Two atoms in a one-dimensional trap with a point barrier

Atoms A and B of masses 1 and 1 move on a continuous line, each in a harmonic trap with ħ = ω = 1, at whose centre sits a fixed point barrier C. Pairs repel by gδ(x − x′), with g(AB) = 2, g(AC) = 2 and g(BC) = 1. E is the lowest level of even parity.

Bounds are rounded outwards (lower ones down, upper ones up); a tiny safety margin can shift even round values. Gaps come from the printed numbers.

In mass-scaled coordinates this is a plane oscillator, where a pair of reduced mass μ makes a δ line of strength γ = g√μ: 2√(1/2) = 1.4142 for AB, 2√1 = 2.0000 for AC and 1√1 = 1.0000 for BC. Each ordering fills a wedge of angle φ, with cos²φ = (1/2) × 1/1² = 1/2 (45.00°) for BAC, cos²φ = (1/2) × 1/1² = 1/2 (45.00°) for ABC and φ = 90° for ACB. Free levels are 1, 3, 3, 3, 5, 5, 5, 5, …, and hard cores on all three pairs give 1 + 180°/90.00° in ACB, so 1 ≤ E ≤ 3.

In the free state with (0, 0) quanta along and across AB, √π V = 1.4142 + 2.0000 + 1.0000 ≈ 4.414, so first order estimates 1 + 4.414/√π = 3.490, beyond even the hard-core value.

Weinstein weakens each line by letting it act on only n Hermite modes. With G their free resolvent, each negative eigenvalue of 1/γ + G(ε) is a level lifted above ε. Take ε = 2.09 and the mode exp(−x²/2), which leaves 1.59 for the motion across. On one line G = Γ(−0.545)/2Γ(−0.045) = 0.0782. Between lines √π G = Σⱼ C(2j, j) 4⁻ʲ cos²ʲφ/(2j + 1 − ε):
AB and AC: −1/1.09 + (1/4)/0.91 + (3/32)/2.91 + (5/128)/4.91 + (35/2048)/6.91 + …, so the whole series gives G = −0.3378
AB and BC: −1/1.09 + (1/4)/0.91 + (3/32)/2.91 + (5/128)/4.91 + (35/2048)/6.91 + …, so G = −0.3378
AC and BC: −1/1.09, so G = −0.5176.
On AB, AC and BC, 1/γ + G = [[0.7071 + 0.0782, −0.3378, −0.3378], [−0.3378, 0.5000 + 0.0782, −0.5176], [−0.3378, −0.5176, 1.0000 + 0.0782]], with eigenvalues −0.019, 1.03 and 1.43. Of one free level under 2.09, none can stay, so E ≥ 2.09. At 2.14, [[0.828, −0.306, −0.306], [−0.306, 0.621, −0.495], [−0.306, −0.495, 1.121]] lifts zero of one, too few.

Rayleigh–Ritz with polynomials in each wedge's polar coordinates gives upper bounds. Gaps are relative to the shift from 1, about 1.27.
n | trial functions | lower | upper | gap | time
1 | 7 | 2.09 | 2.31 | 17% | 0.11 s
2 | 19 | 2.253 | 2.275 | 1.7% | 0.12 s
4 | 61 | 2.2693 | 2.2734 | 0.32% | 0.14 s
8 | 127 | 2.2722 | 2.2734 | 0.094% | 0.21 s
16 | 271 | 2.27300 | 2.27334 | 0.027% | 0.45 s
32 | 433 | 2.27322 | 2.27334 | 0.0094% | 1.1 s
So 2.27322 ≤ E ≤ 2.27334. Eight modes give 1.975 without AB (whose trial ⟨V⟩ is 0.132), 1.782 without AC (whose trial ⟨V⟩ is 0.208) and 1.913 without BC (whose trial ⟨V⟩ is 0.227).

The same methods enclose the other low levels of this symmetry.
level | free | bounds (lower at n = 8) | all cores hard
second | 3 | [3.49391, 3.49405] | 1 + 180°/45.00° ≈ 5.000 in BAC
third | 3 | [3.851467, 3.851513] | 1 + 180°/45.00° ≈ 5.000 in ABC
fourth | 3 | [4.1527, 4.1555] | 3 + 180°/90.00° ≈ 5.000 in ACB
fifth | 5 | [5.000000, 5.000001] | 1 + 360°/90.00° ≈ 5.000 in ACB
sixth | 5 | [5.42808, 5.42840] | 3 + 180°/45.00° ≈ 7.000 in BAC

Scaling all couplings:
g(AB), g(AC), g(BC) | lower at n = 16 | upper
0.2, 0.2, 0.1 | 1.2303363 | 1.2303411
1, 1, 0.5 | 1.86358 | 1.86375
4, 4, 2 | 2.60418 | 2.60452
20, 20, 10 | 2.91706 | 2.91726